Is there a gap in a qubit chain with the move 0010 ↔ 1000?

Each site of an infinite chain has the states |0⟩, |1⟩, and H = Σhᵢ, where hᵢ acts on 4 consecutive sites as P₁, the projector on
P₁: |0010⟩ − 3|1000⟩
Bound Δ, the infimum of the positive spectrum over all finite defects and domain walls between zero-energy states.

All bounds are rounded outwards (lower ones down, upper ones up). The percentage width comes from the printed bounds, as does the percentage after “at least”, which is rounded down.

The moves conserve the count N(1). Up to period 3, the repeating patterns on which no term acts are 0, 1, 01 and 011.

Upper bounds. H maps a finite defect in such patterns only to other shapes and positions of it, and any positive level among these is at least Δ (z is the Bloch phase per step, tried at ±1). A search of hundreds of defects for low levels gave these examples:
- …111 000 111… and …111 0010 111… form a closed class, which stays in place. On it 10H = [[9,−3], [−3,1]]. Here there is 1 zero mode, and the next level is 1.
- …111 00010 111…, …111 01000 111… and …111 001010 111… form a closed class, which stays in place. On it 10H = [[10,−3,−3], [−3,9,0], [−3,0,1]]. Here there is 1 zero mode, and the next level is 7/10.
- …000 1 000… only hops, in steps of 2. On it 10H = 10 − 3z − 3z⁻¹. At z = 1 this is 2/5.
- …1010 00010 0101… reaches more than 1000 shapes. Keeping 3, 10, 40, 200, 1000 of them, always adding the narrowest neighbour (widths up to 6, 8, 11, 19, 30), and minimizing ⟨H²⟩/⟨H⟩, which ignores zero modes, gives Δ ≤ 0.811, 0.529, 0.405, 0.371, 0.369.

On 5 sites, h₁+h₂ splits the strings on which it acts into connected classes:
00010 01000 (and 3 more with this spectrum): [[1,−3], [−3,9]]/10, eigenvalues 0, 1

On 7 sites, h₁+h₂+h₃+h₄ has these classes:
0000010 0001000 0100000 (and 6 more with this spectrum): [[1,−3,0], [−3,10,−3], [0,−3,9]]/10, eigenvalues 0, 7/10, 13/10
0001001 0100001 (and 13 more with this spectrum): [[1,−3], [−3,9]]/10, eigenvalues 0, 1
0010010 0011000 1000010 1001000 1100000: [[2,−3,−3,0,0], [−3,9,0,0,0], [−3,0,10,−3,0], [0,0,−3,10,−3], [0,0,0,−3,9]]/10, characteristic polynomial x(100x² − 150x + 53)(100x² − 250x + 153), eigenvalues 0, (15 − √13)/20, (15 + √13)/20, (25 − √13)/20, (25 + √13)/20

A short certificate, checked exactly, is M = 0.4{h₁,h₂} + 0.4{h₂,h₃} + 0.2{h₃,h₄} + {h₁,h₃} + {h₁,h₄} + 0.45h₁ + 0.01h₂ + 0.21h₃ + 0.23h₄ ≥ 0, with h² = h. The anticommutators have total weight 1 at each distance up to 3, as in H², and farther terms commute and have products ≥ 0. So the translates of M add up to at most H² − 0.1H, and Δ ≥ 0.1.

Lower bounds. Let εₘ be the least nonzero level of m consecutive terms with open ends. Terms more than 3 apart commute, so their products are ≥ 0, and ‖h‖ ≤ 1. Squaring the block and adding its translates, as Knabe did, then gives Δ ≥ (mεₘ − 3²)/(m − 3), which no length below makes positive. More flexibly, a semidefinite program makes Σᵢⱼhᵢhⱼ/(m − |i − j|) − γΣhᵢ/m + Y⊗1 − 1⊗Y ≥ 0 on the block, where Y acts on the excited states of m − 1 terms, within each class of strings that they connect. Over all translates Y cancels and only distant products are missing, so H² ≥ γH and Δ ≥ γ.
m | largest matrix | εₘ ≥ | in the class of | unknowns in Y | γ | seconds
4 | 5 | 0.5697 | 0010010 | 14 | 0.199 | 0.08
5 | 6 | 0.5697 | 00010010 | 45 | 0.199 | 0.2
6 | 9 | 0.4805 | 001001010 | 131 | 0.275 | 0.6
7 | 14 | 0.4521 | 0010010010 | 375 | 0.299 | 1
8 | 19 | 0.4465 | 00100101010 | 1042 | 0.300 | 4
9 | 28 | 0.4109 | 001001001010 | 2835 | 0.309 | 16

What mattered at m = 8. Each version of that inequality is limited by a worst block state (uncertified), whose products at distance 0, 1, … add up to about the best γ, in units of its energy. With Y = 0 it has 8, 12, 5, 22, 25, 4, 12, 12% of its energy on successive terms (averaged over degenerate states), whereas Y forces equal shares.
version | products by distance | γ
Y = 0 | 1.000, ≈0, −0.265, −0.556, ≈0, 0.001, 0.004, ≈0 | 0.184
no products beyond distance 3 | 1.000, ≈0, −0.211, −0.543 | 0.246
full | 1.000, ≈0, −0.223, −0.482, ≈0, 0.001, 0.003, ≈0 | 0.300

So 0.309 ≤ Δ ≤ 0.369, a width of 16% of the upper bound. The level ε₉ exceeds Δ by at least 11%.